Exactly solvable pieces for the spin-3/2 Heisenberg model on a modulated face-centred cubic lattice, J = (−1, 1/2, 2/3)

Spins 3/2 sit on an infinite face-centred cubic lattice with a periodic pattern of couplings. Its 3D cell has four sites (A1 to A4), and A2(0,−1,0) is A2 shifted by (0,−1,0) cells. Each cell's 24 bonds form three symmetry classes:
class 1, J₁ = −1: A1–A2, A1–A2(0,−1,0), A1–A4, A1–A4(−1,0,0), A2–A3, A2–A3(−1,0,0), A3–A4(0,0,−1), A3–A4(0,1,−1) (making a connected net)
class 2, J₂ = 1/2: A1–A2(1,0,0), A1–A2(1,−1,0), A1–A4(0,−1,0), A1–A4(−1,−1,0), A2–A3(0,−1,0), A2–A3(−1,−1,0), A3–A4(−1,0,−1), A3–A4(−1,1,−1) (making a connected net)
class 3, J₃ = 2/3: A1–A1(1,0,0), A1–A1(0,1,0), A2–A2(1,0,0), A2–A2(0,1,0), A3–A3(1,0,0), A3–A3(0,1,0), A4–A4(1,0,0), A4–A4(0,1,0) (making sheets)
H = Σ J Sᵢ·Sⱼ counts each bond once, with ħ = 1. Bound the ground-state energy per site, e.

Decimal bounds are rounded outwards (lower ones down, upper ones up). Gaps and percentages come from the printed numbers.

Let cₖ be the mean of ⟨S·S⟩ over class k. The classes have 2, 2 and 2 bonds per site, so e = −2c₁ + c₂ + (4/3)c₃. An operator inequality on a small piece, averaged over its symmetry copies, constrains c₁, c₂ and c₃ in any state. Minimizing e under such constraints gives a lower bound. A piece's sites are numbered as listed, and a sum of spins shares its letter with its quantum number.

Single bonds allow −15/4 ≤ c₁, c₂, c₃ ≤ 9/4, so e ≥ −53/4, with the optimum c = (9/4, −15/4, −15/4).

Stars.
(a) On the four-arm star {A1, A1(1,0,0), A1(−1,0,0), A1(0,1,0), A1(0,−1,0)}, K = S₂+S₃+S₄+S₅ and T = S₁+K give S₁·K = (1/2)T(T+1) − (1/2)K(K+1) − 15/8, with minimum −21/2 at (K, T) = (6, 9/2) (next −9 at (5, 7/2), then −15/2 at (4, 5/2)). Its four bonds of class 3 give 4c₃ ≥ −21/2, which the last optimum's −15 violates.
(b) On the eight-arm star {A1, A1(1,0,0), A1(−1,0,0), A1(0,1,0), A1(0,−1,0), A2(1,0,0), A4(0,−1,0), A2(1,−1,0), A4(−1,−1,0)}, K = S₂+…+S₉ and T = S₁+K give S₁·K = (1/2)T(T+1) − (1/2)K(K+1) − 15/8, with minimum −39/2 at (K, T) = (12, 21/2) (next −18 at (11, 19/2), then −33/2 at (10, 17/2)). Its bonds 1–6, 1–7, 1–8, 1–9 (class 2) and 1–2, 1–3, 1–4, 1–5 (class 3) give 4c₂ + 4c₃ ≥ −39/2, which the last optimum's −30 violates.
By c₁ ≤ 9/4, (a) and (b), e = 2(−c₁) + (1/12)(4c₃) + (1/4)(4c₂ + 4c₃) ≥ −9/2 − 7/8 − 39/8 = −41/4, now at c = (9/4, −9/4, −21/8).

Simplices.
(c) On the triangle {A1, A1(1,0,0), A4(0,−1,0)}, T = S₁+S₂+S₃ gives S₁·S₂ + S₁·S₃ + S₂·S₃ = (1/2)T(T+1) − 45/8, with minimum −21/4 at T = 1/2 (next −15/4 at 3/2, then −5/4 at 5/2). Its bonds 1–3, 2–3 (class 2) and 1–2 (class 3) give 2c₂ + c₃ ≥ −21/4, which the last optimum's −57/8 violates.
By c₁ ≤ 9/4, (a) and (c), e = 2(−c₁) + (5/24)(4c₃) + (1/2)(2c₂ + c₃) ≥ −9/2 − 35/16 − 21/8 = −149/16, now at c = (9/4, −21/16, −21/8).

Complete multipartite pieces gain nothing, as c = (9/4, −21/16, −21/8) still satisfies all 16 inequalities kept for these pieces, which aren't listed here.

Pieces with weighted inner bonds.
(d) On the triangle {A1, A2, A2(0,−1,0)}, K = S₂+S₃ and T = S₁+K give −4S₁·K + 3S₂·S₃ = −2T(T+1) + (7/2)K(K+1) − 15/4, with minimum −57/4 at (K, T) = (1, 5/2) and (2, 7/2) (next −45/4 at (0, 3/2) and (3, 9/2), then −17/4 at (1, 3/2)). Its bonds 1–2, 1–3 (class 1) and 2–3 (class 3), counted with their weights, give −8c₁ + 3c₃ ≥ −57/4, which the last optimum's −207/8 violates.
(e) On the four-triangle windmill {A1, A1(1,0,0), A4(0,−1,0), A1(−1,0,0), A4(−1,−1,0), A1(0,1,0), A2(1,0,0), A1(0,−1,0), A2(1,−1,0)}, K = S₂+S₃, L = S₄+S₅, M = S₆+S₇, N = S₈+S₉, P = K+L+M+N and T = S₁+P give 2S₁·P + S₈·S₉ + S₆·S₇ + S₄·S₅ + S₂·S₃ = T(T+1) − P(P+1) + (1/2)N(N+1) + (1/2)M(M+1) + (1/2)L(L+1) + (1/2)K(K+1) − 75/4, with minimum −30 at (K, L, M, N, P, T) = (2, 2, 2, 2, 8, 13/2), (2, 2, 2, 3, 9, 15/2), (2, 2, 3, 3, 10, 17/2), (2, 3, 3, 3, 11, 19/2) and (3, 3, 3, 3, 12, 21/2) (next −29), up to swapping like groups of sites. Its eight class-2 and four class-3 bonds, counted with their weights, give 12c₂ + 8c₃ ≥ −30, which the last optimum's −147/4 violates.
(f) On the four-triangle windmill {A1, A1(1,0,0), A4(0,−1,0), A1(−1,0,0), A4(−1,−1,0), A1(0,1,0), A2(1,0,0), A1(0,−1,0), A2(1,−1,0)}, K = S₂+S₃, L = S₄+S₅, M = S₆+S₇, N = S₈+S₉, P = K+L+M+N and T = S₁+P give 4S₁·P + 3S₈·S₉ + 3S₆·S₇ + 3S₄·S₅ + 3S₂·S₃ = 2T(T+1) − 2P(P+1) + (3/2)N(N+1) + (3/2)M(M+1) + (3/2)L(L+1) + (3/2)K(K+1) − 105/2, with minimum −63 at (K, L, M, N, P, T) = (1, 1, 1, 1, 4, 5/2), (1, 1, 1, 2, 5, 7/2), (1, 1, 2, 2, 6, 9/2), (1, 2, 2, 2, 7, 11/2) and (2, 2, 2, 2, 8, 13/2) (next −60), up to swapping like groups of sites. Its eight class-2 and four class-3 bonds, counted with their weights, give 28c₂ + 16c₃ ≥ −63, which the last optimum's −315/4 violates.
By (d), (e) and (f), e = (1/4)(−8c₁ + 3c₃) + (1/96)(12c₂ + 8c₃) + (1/32)(28c₂ + 16c₃) ≥ −57/16 − 5/16 − 63/32 = −187/32, now at c = (51/64, −3/4, −21/8).

Trial states give upper bounds.
Point the spins in a plane, with A1 at 0°, A2 at 50°, A3 at 330°, A4 at 280°, and turn them by 230°, 130° and 0° per cell along the three axes. Then c₁ = (9/8)cos 50° + (9/8)cos 80°, c₂ = (9/8)cos 80° + (9/8)cos 150° and c₃ = (9/4)cos 130°, so e ≤ −4.5442.
Put the whole cell up, reversing with each step along the second axis. Then 2 of 8, 6 of 8 and 4 of 8 bonds are antiparallel, so c = (9/8, −9/8, 0) and e ≤ −27/8 = −3.375.
On each antiparallel bond of class 2 or 3, with i up and j down, now apply exp(−2iθ SˣᵢSʸⱼ), and write s = sin θ, u = cos θ. These gates commute, and a partner of spin S shortens a site's mean spin by u^(2S). Summing 2S over a site's partners gives m = 15. With g = uᵐ⁻¹, a gated bond's ⟨S·S⟩ is multiplied by gᵢgⱼ + s(gᵢ + gⱼ), and any other's by u^(2S) for each partner that its ends don't share:
  c₁ = (9/8)u¹⁸
  c₂ = (9/16)u¹⁸ − (27/16)u²⁸ − (27/8)su¹⁴
  c₃ = (9/8)u²⁴ − (9/8)u²⁸ − (9/4)su¹⁴
At s = 0.07, c ≈ (1.07635, −1.26544, −0.14181) and e ≤ −3.6072.

Each row keeps the pieces above it, except in the last column. Gaps run from the exact fractions above to the −4.5442 of the coplanar state, relative to its magnitude.
pieces added | inequalities kept for these pieces (the strongest for each left side) | e ≥ | gap | e ≥ from these and single bonds
single bonds | 6 | −13.2500 | 192% | −13.2500
stars | 22 | −10.2500 | 126% | −10.2500
simplices | 3 | −9.3125 | 105% | −10.2500
complete multipartite pieces | 16 | −9.3125 | 105% | −11.5000
pieces with weighted inner bonds | 1006 | −5.8438 | 29% | −5.8438
The last column also rests on:
  2c₂ + 2c₃ ≥ −12, from equal weights on the square {A1, A2, A1(−1,0,0), A2(1,0,0)} (opposite corners first)
  4c₃ ≥ −12, from equal weights on the square {A1, A1(1,1,0), A1(1,0,0), A1(0,1,0)} (opposite corners first)
  for simplices, e = 2(−c₁) + (5/6)c₃ + (1/2)(2c₂ + c₃) ≥ −9/2 − 25/8 − 21/8 = −41/4
  for complete multipartite pieces, e = 2(−c₁) + (1/2)(2c₂ + 2c₃) + (1/12)(4c₃) ≥ −9/2 − 6 − 1 = −23/2
Of the inequalities kept in all rows together, 1039 aren't printed above, as no bound in the table needs them.

So −5.8438 ≤ e ≤ −4.5442. The coplanar state, with c ≈ (0.91849, −0.77892, −1.44627), leaves slack 2.5633 in (d), 9.0828 in (e) and 18.0499 in (f). Multiplied by 1/4, 1/96 and 1/32, that is 49.3%, 7.3% and 43.4% of the gap of 1.2996. With e ≤ −4.5442, single bonds and the lettered inequalities force c₁ ≥ 0.147; −3.536 ≤ c₂ ≤ 0.550; c₃ ≥ −2.625.

Varying J₂ alone also uses:
  −2c₁ + 2c₂ ≥ −6, from weights 1 (2–3, 2–4, 3–4) and −1 (1–2, 1–3, 1–4) on the tetrahedron {A1, A2, A1(−1,0,0), A2(0,−1,0)}
The bound is then a broken line:
J₂ | optimal c | e ≥
0 to 49/96 | (51/64, −3/4, −21/8) | −163/32 − (3/2)J₂
49/96 to 2 | (291/212, −345/212, −231/212) | −445/106 − (345/106)J₂